A ladder of bounds on the lowest ¹Σg⁺, ³Σu⁺ and ¹Σu⁺ levels of Li₃⁷⁺ (line, R = 0.8 bohr)

Two electrons move in the continuum around fixed nuclei: Li(1), Li(2) and Li(3) lie on a line in that order, with spacing R, where R = 0.8. In atomic units Ĥ = h₁ + h₂ + 1/r₁₂, with h = −∇²/2 − 3/r_Li(1) − 3/r_Li(2) − 3/r_Li(3). Energies omit the nuclear repulsion, 2·9/0.8 + 9/1.6 = 28.125. The point group is D∞h, of whose rotations about the z axis only multiples of 45° are used to sort the states. In each of the sectors ¹Σg⁺ (totally symmetric), ³Σu⁺ (transforming like z) and ¹Σu⁺, the levels are E₀ ≤ E₁ ≤ …, with each multiplet counted once. Enclose E₀.

Bounds are rounded outwards (lower ones and ρ down, upper ones up). Percentage gaps come from the printed numbers.

The simplest bound unites the centres. With the hydrogen-like g_A = −∇²/2 − 9/r_A, h = (1/3)g_Li(1) + (1/3)g_Li(2) + (1/3)g_Li(3), so dropping the repulsion and filling each g's shells gives at least −81 for singlets (1s²) and −50.625 for triplets (1s 2s). The states of h below −1.82 are counted by the eigenvalues above 1 of its Birman–Schwinger kernel. Expanding that in 1950 Sturmians, with a bound on the rest, shows that eigenvalue number 32 is at most 0.968, so there are only 31: 6×σg + 5×σu + 4×πu + 2×πg + 2×δg + δu + φu. Gaussian orbitals |i⟩ approximate those, and 2×πu + 2×σg + πg + 2×σu + δg more allow for correlation. Bounds on their residuals prove h ≥ Σ eᵢ|i⟩⟨i| − 1.82(1 − P), where P projects on all 43. These are the main ones used below, with their radius about the centre of charge, their mean inverse distance from each kind of centre (which shows where they sit) and their e:

orbital | √⟨r²⟩ | ⟨1/r_Li(1)⟩ | ⟨1/r_Li(2)⟩ | e
1σg | 0.586 | 1.46 | 2.83 | −12.307
1σu | 0.880 | 1.99 | 1.33 | −9.880
2σg | 0.934 | 1.78 | 1.92 | −7.748
3σg | 1.4 | 0.84 | 0.97 | −4.839
2σu | 1.8 | 0.81 | 0.76 | −4.073
3σu | 1.6 | 0.87 | 0.79 | −3.047

¹Σg⁺ has 8·9/2 (σg⊗σg) + 7·8/2 (σu⊗σu) + 6·7/2 (πu⊗πu) + 3·4/2 (πg⊗πg) + 3·4/2 (δg⊗δg) + 1·2/2 (δu⊗δu) + 1·2/2 (φu⊗φu) = 99 configurations. ³Σu⁺ has 8·7 (σg⊗σu) + 6·3 (πu⊗πg) + 3·1 (δg⊗δu) = 77 configurations. ¹Σu⁺ has 8·7 (σg⊗σu) + 6·3 (πu⊗πg) + 3·1 (δg⊗δu) = 77 configurations. Without repulsion a configuration has its bare energy, the sum of its e. A state with an electron outside P is only known to lie above −12.307 − 1.82 = −14.127, a ceiling on every bound from these orbitals. Bazley's projection restores part of the repulsion: by Cauchy–Schwarz, 1/r₁₂ is at least the operator that is (Q r₁₂ Q)⁻¹ on a set Q of configurations and 0 elsewhere, so that replacement lowers every level.

Alone in Q, a configuration is lifted by 1/⟨r₁₂⟩, which is less than its true ⟨1/r₁₂⟩, while the others stay at their bare energies. The lowest few are:

sector | configuration | bare | ⟨r₁₂⟩ | bare + 1/⟨r₁₂⟩ | ⟨1/r₁₂⟩
¹Σg⁺ | (1σg)² | −12.307 − 12.307 = −24.614 | 0.7462 | −23.27 | 1.81
¹Σg⁺ | 1σg 2σg | −12.307 − 7.748 = −20.055 | 0.9470 | −19.00 | 1.69
¹Σg⁺ | (1σu)² | −9.880 − 9.880 = −19.760 | 1.097 | −18.85 | 1.42
¹Σg⁺ | 1σg 3σg | −12.307 − 4.839 = −17.146 | 1.397 | −16.43 | 0.919
³Σu⁺ | 1σg 1σu | −12.307 − 9.880 = −22.187 | 1.161 | −21.33 | 0.992
³Σu⁺ | 1σu 2σg | −9.880 − 7.748 = −17.628 | 1.462 | −16.94 | 0.856
³Σu⁺ | 1σg 2σu | −12.307 − 4.073 = −16.380 | 1.736 | −15.80 | 0.693
³Σu⁺ | 1σg 3σu | −12.307 − 3.047 = −15.354 | 1.617 | −14.74 | 0.751
¹Σu⁺ | 1σg 1σu | −12.307 − 9.880 = −22.187 | 0.7788 | −20.90 | 1.67
¹Σu⁺ | 1σu 2σg | −9.880 − 7.748 = −17.628 | 0.8002 | −16.38 | 1.79
¹Σu⁺ | 1σg 2σu | −12.307 − 4.073 = −16.380 | 1.723 | −15.80 | 0.789
¹Σu⁺ | 1σg 3σu | −12.307 − 3.047 = −15.354 | 1.611 | −14.73 | 0.803

With Q made of all configurations of the lowest orbitals (47 s in all), each sector's first two levels are bounded as follows:

orbitals | size of Q in ¹Σg⁺ | E₀ ≥ | E₁ ≥ | size of Q in ³Σu⁺ | E₀ ≥ | E₁ ≥ | size of Q in ¹Σu⁺ | E₀ ≥ | E₁ ≥
1 | 1 | −23.274 | −20.055 | 0 | −22.187 | −17.628 | 0 | −22.187 | −17.628
2 | 2 | −23.225 | −20.055 | 1 | −21.326 | −17.628 | 1 | −20.904 | −17.628
3 | 4 | −23.158 | −19.032 | 2 | −21.276 | −16.887 | 2 | −20.865 | −16.380
5 | 5 | −23.145 | −19.031 | 2 | −21.276 | −16.887 | 2 | −20.865 | −16.380
8 | 9 | −23.128 | −19.029 | 4 | −21.273 | −16.887 | 4 | −20.844 | −16.380
12 | 16 | −23.116 | −19.000 | 9 | −21.260 | −16.858 | 9 | −20.810 | −16.277
18 | 29 | −23.107 | −18.995 | 18 | −21.257 | −16.847 | 18 | −20.801 | −16.248
31 | 54 | −23.099 | −18.984 | 40 | −21.252 | −16.836 | 40 | −20.787 | −16.231
37 | 75 | −23.069 | −18.964 | 59 | −21.237 | −16.808 | 59 | −20.712 | −16.190
43 | 99 | −23.024 | −18.906 | 77 | −21.230 | −16.790 | 77 | −20.692 | −16.108

For a normalized ψ of K symmetrized correlated Gaussians, λ = ⟨Ĥ⟩ is an upper bound and r = (Ĥ − λ)ψ is the residual. If λ < ρ ≤ E₁, then (Ĥ − E₀)(Ĥ − ρ) ≥ 0, which gives Temple's E₀ ≥ λ − ‖r‖²/(ρ − λ). Even with half its kinetic energy, h is certified to stay above −17.4. So with T the electrons' kinetic energy and any s > 0, Ĥ + c ≥ (T + s)/2 for c = 34.8 + s/2. Dividing the product by Ĥ + c discounts the residual's short wavelengths, and gives the weighted bound E₀ ≥ λ − μ(ρ + c)/(ρ − λ) for a certified μ ≥ 2⟨r|(T + s)⁻¹|r⟩. Both norms are rounded up far enough to cover the rounding of λ.

¹Σg⁺ has ρ = −18.906, s = 5 and c = 37.3:

K | λ | ‖r‖² | μ | Temple's bound | weighted bound | seconds
4 | −22.741 | 40.6 | 0.352 | −33.4 | −24.430 | 0.2
8 | −22.878 | 31.7 | 0.136 | −30.86 | −23.508 | 0.5
16 | −22.923 | 16.4 | 0.0296 | −27.01 | −23.059 | 1.0
32 | −22.9339 | 7.36 | 0.00417 | −24.77 | −22.9530 | 2.5
64 | −22.93540 | 2.72 | 0.000369 | −23.611 | −22.93709 | 6.5
128 | −22.935516 | 0.927 | 2.47×10⁻⁵ | −23.166 | −22.935629 | 20
256 | −22.9355239 | 0.415 | 3.24×10⁻⁶ | −23.039 | −22.9355387 | 63

In the last row ρ − λ = 4.0295239, so the weighted bound subtracts 3.24×10⁻⁶·18.394/4.0295239 ≤ 0.0000148.

³Σu⁺ has ρ = −16.79, s = 10 and c = 39.8:

K | λ | ‖r‖² | μ | Temple's bound | weighted bound | seconds
4 | −21.009 | 44.2 | 0.373 | −31.5 | −23.044 | 0.2
8 | −21.163 | 26.1 | 0.108 | −27.14 | −21.732 | 0.4
16 | −21.2072 | 14.5 | 0.0180 | −24.49 | −21.3010 | 0.9
32 | −21.2141 | 7.36 | 0.00262 | −22.88 | −21.2278 | 2.1
64 | −21.21514 | 2.71 | 0.000214 | −21.828 | −21.21626 | 5.7
128 | −21.2152237 | 0.950 | 1.67×10⁻⁵ | −21.430 | −21.2153106 | 17
256 | −21.2152288 | 0.449 | 3.06×10⁻⁶ | −21.317 | −21.2152448 | 65

In the last row ρ − λ = 4.4252288, so the weighted bound subtracts 3.06×10⁻⁶·23.01/4.4252288 ≤ 0.0000160.

¹Σu⁺ has ρ = −16.108, s = 10 and c = 39.8:

K | λ | ‖r‖² | μ | Temple's bound | weighted bound | seconds
4 | −20.405 | 48.1 | 0.400 | −31.6 | −22.611 | 0.1
8 | −20.553 | 28.8 | 0.121 | −27.04 | −21.198 | 0.3
16 | −20.601 | 16.7 | 0.0253 | −24.32 | −20.735 | 0.6
32 | −20.6110 | 7.02 | 0.00375 | −22.17 | −20.6308 | 1.4
64 | −20.61246 | 3.03 | 0.000370 | −21.286 | −20.61441 | 4.5
128 | −20.612600 | 1.09 | 2.75×10⁻⁵ | −20.855 | −20.612745 | 16
256 | −20.6126092 | 0.489 | 3.78×10⁻⁶ | −20.722 | −20.6126291 | 57

In the last row ρ − λ = 4.5046092, so the weighted bound subtracts 3.78×10⁻⁶·23.692/4.5046092 ≤ 0.0000199.

Here are the lower bounds together. In brackets is each one's gap to the best upper bound, relative to the ionization energy (the ion's ground energy, from a separate trial function, less this level's upper bound: −12.304 + 22.935 = 10.631 for ¹Σg⁺, −12.304 + 21.215 = 8.911 for ³Σu⁺, −12.304 + 20.612 = 8.308 for ¹Σu⁺).

method | ¹Σg⁺ | ³Σu⁺ | ¹Σu⁺
united centres | −81 (546%) | −50.625 (330%) | −81 (727%)
bare | −24.614 (16%) | −22.187 (11%) | −22.187 (19%)
Bazley, one configuration | −23.274 (3.2%) | −21.326 (1.2%) | −20.904 (3.5%)
Bazley, 43 orbitals | −23.024 (0.83%) | −21.230 (0.17%) | −20.692 (0.96%)
Temple | −23.039 (0.97%) | −21.317 (1.1%) | −20.722 (1.3%)
weighted | −22.9355387 (0.00014%) | −21.2152448 (0.00018%) | −20.6126291 (0.00024%)
E₀ ∈ | [−22.9355387, −22.9355239] | [−21.2152448, −21.2152288] | [−20.6126291, −20.6126092]

³Σu⁺ − ¹Σg⁺ is in [1.7202791, 1.7203099], and the first row whose bound on ³Σu⁺ proves that order is "bare". ¹Σu⁺ − ¹Σg⁺ is in [2.3228948, 2.3229295], and the first row whose bound on ¹Σu⁺ proves that order is "bare". Adding 28.125 for the centres puts ¹Σg⁺ above 5.189, at least 14.189 above separated ground-state Li²⁺ + Li²⁺ + Li³⁺ (−9/2 − 9/2 = −9). Adding 28.125 for the centres puts ³Σu⁺ above 6.909, at least 15.909 above separated ground-state Li²⁺ + Li²⁺ + Li³⁺. The lowest triplet is ³Σu⁺, as the same methods give ³Σg⁺ ≥ −19.003, ³Πu ≥ −17.485, ³Πg ≥ −15.896 and at least −15.248 in every other sector. The last trial functions have these means, which are not bounds (Σ runs over the electrons, and equivalent centres are averaged):

state | kinetic energy | r₁₂ | 1/r₁₂ | Σ1/r_Li(1) | Σ1/r_Li(2)
¹Σg⁺ | 9.091 | 0.851 | 1.547 | 3.005 | 5.180
³Σu⁺ | 10.647 | 1.21 | 0.943 | 3.477 | 3.982
¹Σu⁺ | 10.633 | 0.856 | 1.477 | 3.328 | 4.252